18 spin-polarized electrons on Haldane's sphere at 2l = 27 with V₁ repulsion

N = 18 spin-polarized electrons share the 28 orbitals of one Landau level on a sphere, a finite shell with l = 27/2. That is the value 2l = (3/2) N of the conjugate Laughlin ν = 2/3 state. With n_m the number of pairs of angular momentum 2l − m (m odd), and Haldane's pseudopotentials V_m as coefficients,
H = n₁.
Bound the ground-state energy E.

Bounds are rounded outwards (lower ones down, upper ones up), and the certificate's constant down. Gaps come from the printed numbers.

The 14 numbers n_m ≥ 0 sum to 153. Spread evenly over the pair states they give 21.4524, the mean energy of all 1.3×10⁷ states. The occupations 0111110000111111110000111110 of the L_z orbitals give E ≤ 17.6279. An unrestricted determinant (0.2 s) gives E ≤ 16.9104. The best vector in 246,448 occupation states (51 s) gives E ≤ 15.1429. Gaps to the best upper bound are given as shares of the 6.3095 gained below that mean.

Minimizing ⟨H⟩ over mean n_m, under conditions that every state obeys, bounds E from below. The rank-k density multipole has the square G_k = 18 + 2 Σ R_k(m) n_m ≥ 0, where the 6j symbol in R_k(m) = 28(−1)^m{27/2 27/2 27−m; 27/2 27/2 k} makes it a polynomial in x = (27 − m)(28 − m)/391.5 − 1: R₁ = x, R₂ = (783 x² + 2 x − 261)/520. The ten holes form h_m = n_m − (2/7) w_m ≥ 0 pairs in a channel of w_m states, so n₁ ≥ 106/7, n₃ ≥ 14, n₅ ≥ 90/7 and so on.
The G_k with k ≤ 3 leave the bound at the trivial 0.
With G₁, …, G₄ alone, the minimum 3.9830 has n₁ ≈ 3.983, n₃ ≈ 58.07, n₁₁ ≈ 47.00, n₁₃ ≈ 28.35 and n₂₇ ≈ 15.60, where R₄ ≈ −0.235, −0.359, 0.075, −0.223, 1.000 and G₁ = G₂ = G₃ = G₄ = 0. Dually, with rounded multipliers, every V_m ≥ 0.1741 + 0.6063 R₁ + 0.8297 R₂ + 0.7405 R₃ + 0.3428 R₄, and Σ R_k n_m ≥ −9, so E ≥ 153·0.1741 − 9·2.5193 ≥ 3.9636.
With G₁, …, G₅ alone, the minimum 8.5392 has n₁ ≈ 8.5392, n₃ ≈ 46.70, n₉ ≈ 40.67, n₁₁ ≈ 22.33, n₁₉ ≈ 30.53 and n₂₁ ≈ 4.22, where R₅ ≈ −0.416, −0.029, −0.207, −0.352, 0.386, 0.100 and G₁ = G₂ = G₃ = G₄ = G₅ = 0. Dually, again with rounded multipliers, every V_m ≥ 0.2286 + 0.6456 R₁ + 0.8596 R₂ + 0.7837 R₃ + 0.4821 R₄ + 0.1668 R₅, so E ≥ 153·0.2286 − 9·2.9378 ≥ 8.5356.
With G₁, …, G₆ alone, the minimum 8.7173 has n₁ ≈ 8.71739, n₃ ≈ 46.15, n₉ ≈ 45.84, n₁₁ ≈ 14.17, n₁₇ ≈ 13.50, n₁₉ ≈ 21.49 and n₂₇ ≈ 3.12, where R₆ ≈ −0.465, 0.272, −0.241, 0.117, −0.172, −0.414, 1.000 and G₁ = G₂ = G₃ = G₄ = G₅ = G₆ = 0.
With G₁, …, G₁₀ alone, the minimum 9.0464 has n₁ ≈ 9.0464, n₃ ≈ 44.74, n₇ ≈ 9.35, n₉ ≈ 28.62, n₁₁ ≈ 19.52, n₁₃ ≈ 10.47, n₁₉ ≈ 21.57 and n₂₁ ≈ 9.70, where R₁₀ ≈ −0.128, −0.273, −0.063, −0.171, 0.259, −0.010, 0.305, −0.172 and G₁ = G₂ = G₃ = G₄ = G₅ = G₉ = G₁₀ = 0.
Each row gives the bound, and the multipole that its minimum violates most, both from unrounded n_m.
conditions | E ≥ | gap | worst multipole | time
G_k, k ≤ 3 | 0.0000 | 240% | G₄ = −74 | 1 ms
G_k, k ≤ 4 | 3.9830 | 177% | G₁₁ = −65 | 2 ms
G_k, k ≤ 5 | 8.5392 | 105% | G₉ = −23 | 3 ms
G_k, k ≤ 6 | 8.7173 | 102% | G₉ = −37 | 4 ms
G_k, k ≤ 8 | 8.7173 | 102% | G₉ = −37 | 4 ms
G_k, k ≤ 10 | 9.0464 | 97% | G₁₁ = −26 | 5 ms
G_k, k ≤ 12 | 9.9442 | 82% | G₁₃ = −20 | 7 ms
G_k, k ≤ 16 | 11.0362 | 65% | all ≥ 0 | 10 ms
all G_k, holes | 15.1428 | 0.0016% | all ≥ 0 | 70 ms

A rounded certificate for the full linear program subtracts
h₁
from H, leaving the constant 15.1428571 and pair energies ≥ 0.0000000. So E ≥ 0 + 15.1428571 ≥ 15.1428.

In all, 15.1428 ≤ E ≤ 15.1429.

The mean n_m for m ≤ 19 at each optimum, and the structure factor from all the unrounded n_m (uncertified):
m | x | spread evenly | linear program | best trial
1 | 0.79 | 21.45 | 15.14 | 15.14
3 | 0.53 | 19.83 | 26.14 | 24.11
5 | 0.29 | 18.21 | 13.27 | 19.18
7 | 0.07 | 16.60 | 14.64 | 16.25
9 | −0.13 | 14.98 | 28.51 | 14.97
11 | −0.31 | 13.36 | 9.43 | 13.61
13 | −0.46 | 11.74 | 8.29 | 12.06
15 | −0.60 | 10.12 | 7.14 | 10.40
17 | −0.72 | 8.50 | 8.78 | 8.70
19 | −0.82 | 6.88 | 9.85 | 7.02
G_k/18 for k = 1, …, 12, linear program: 0, 0, 0.04, 0.73, 0.48, 0.03, 1.59, 1.17, 0.01, 0, 0.25, 0.57.
Best trial: 0.00, 0.02, 0.11, 0.34, 0.68, 0.87, 0.81, 0.63, 0.47, 0.36, 0.29, 0.26.

Adding ⟨H⟩ ≤ 15.1429 and extremizing each quantity proves that every ground state has 18.97 ≤ ⟨n₃⟩ ≤ 33.60, ⟨G₆⟩ ≤ 37.18 and G₁ ≤ 12.1. As L(L + 1) = 195.75 G₁, its angular momentum is L ≤ 48, out of a possible 90.